Eight pairs in 12 levels of a triaxial oscillator, with constant pairing

A grain has 12 twofold levels at ε₁, …, ε₁₂ = 0, 1.6, 3.3, 3.8, 5.5, 5.5, 7.1, 7.7, 8.8, 9.3, 10.5, 11. With b_i† creating a pair in level i and n_i = b_i†b_i = 0 or 1, H = Σ 2ε_i n_i − Σ G_ij b_i†b_j, where G_ij = 0.8 for all i and j. Bound the lowest energy E of 16 electrons that are all paired (495 states).

Bounds are rounded outwards (lower ones down, upper ones up). Gaps come from the printed numbers.

The best single filling of eight levels gives E ≤ 69 − 6.4 = 62.6. Second-order perturbation theory lowers that by 0.8²/2.2 + 0.8²/3.2 + 0.8²/3.4 + 0.8²/4.4 + … (32 terms) ≈ 2.517, to 60.083, which the bounds below show to be over E. ⟨H⟩ is linear in the positive matrix P_ij = ⟨b_i†b_j⟩ of trace 8, and a single pair's energies are ≥ −2.42, 1.91, 5.18, 7.16, 9.67, …, so E ≥ 8·(−2.42) = −19.36. Yang's cap of 8·5/12 = 10/3 on P's eigenvalues gives E ≥ (10/3)·(−2.42) + (10/3)·1.91 + (4/3)·5.18 ≥ 5.20.

Projected BCS gives E ≤ 55.248 and diagonalization gives E ≤ 55.206, a gain of 7.394 on the single filling, and gaps are shares of that. Minimizing ⟨H⟩ under more and more conditions that every state obeys (⪰ 0 marks a Gram matrix) gives lower bounds:
(1) P ⪰ 0, ⟨n_i⟩ ≤ 1 and Σ⟨n_i⟩ = 8 (78 moments, 40 ms): E ≥ 2.853, gap 708%. This optimum has |P(1,2)| = 1.00, above √((1 − ⟨n₁⟩)(1 − ⟨n₂⟩)) = √((1 − 1.00)(1 − 1.00)), which (2) forbids.
(2) Holes, ⟨b_i b_j†⟩ ⪰ 0 (78 moments, 40 ms): E ≥ 47.159, gap 109%.
(3) Positive density matrices for all 66 sets of two levels (144 moments, 0.2 s): E ≥ 47.159, no gain to these digits.
(4) ⟨n_i n_j⟩ ⪰ 0 and Σ_j ⟨n_i n_j⟩ = 8⟨n_i⟩ (144 moments, 0.2 s): E ≥ 54.989, gap 2.9%.
(5) The 24 matrices ⟨m b_i†b_j + (1 − m) b_j b_i†⟩ ⪰ 0, with m = n_k or 1 − n_k and i, j ≠ k (144 moments, 0.3 s): E ≥ 54.989, no gain to these digits.
(6) Both halves of (5) separately, with Σ_(k≠i,j) ⟨n_k b_i†b_j⟩ = 7 P_ij for i ≠ j (804 moments, 0.9 s): E ≥ 55.000, gap 2.8%.
At (5), dropping (2) gives 54.865, (3) gives 48.215 and (4) gives 52.272.

Some of the moments at some of these optima (uncertified), beside the trial states':
optimum | (1) | (2) | (4) | projected BCS | diagonalization
⟨n₁⟩ | 1.00 | 0.94 | 0.96 | 0.96 | 0.96
⟨n₅⟩ | 1.00 | 0.72 | 0.84 | 0.84 | 0.84
⟨n₆⟩ | 1.00 | 0.72 | 0.84 | 0.84 | 0.84
⟨n₇⟩ | 0.57 | 0.50 | 0.72 | 0.71 | 0.71
⟨n₈⟩ | 0.46 | 0.50 | 0.65 | 0.63 | 0.63
⟨n₉⟩ | 0.32 | 0.50 | 0.44 | 0.45 | 0.44
⟨n₁₀⟩ | 0.27 | 0.50 | 0.36 | 0.37 | 0.37
⟨n₁₁⟩ | 0.20 | 0.50 | 0.23 | 0.24 | 0.24
⟨n₁₂⟩ | 0.18 | 0.50 | 0.19 | 0.20 | 0.20
P(8,1) | 0.67 | 0.18 | 0.10 | 0.10 | 0.10
P(8,7) | 0.51 | 0.50 | 0.21 | 0.25 | 0.25
P(8,9) | 0.38 | 0.50 | 0.33 | 0.28 | 0.29
P(8,10) | 0.35 | 0.50 | 0.30 | 0.28 | 0.28
P(8,12) | 0.29 | 0.50 | 0.22 | 0.23 | 0.23
P's top eigenvalue | 8.00 | 4.16 | 2.45 | 2.46 | 2.45

In all, E is 55.000 to 55.206, with the lower bound from step (6), whose own certificate isn't printed. Other sectors are bounded by separate runs of step (6) and of the trial states. A single electron added to level 9 blocks it and brings ε = 8.8, for an energy of 67.067 to 67.207, while 8 pairs have 55.000 to 55.206 and 9 have 72.601 to 72.731. The first minus the mean of the other two, an odd–even difference, is 3.098 to 3.407, so an unpaired electron in this level costs energy.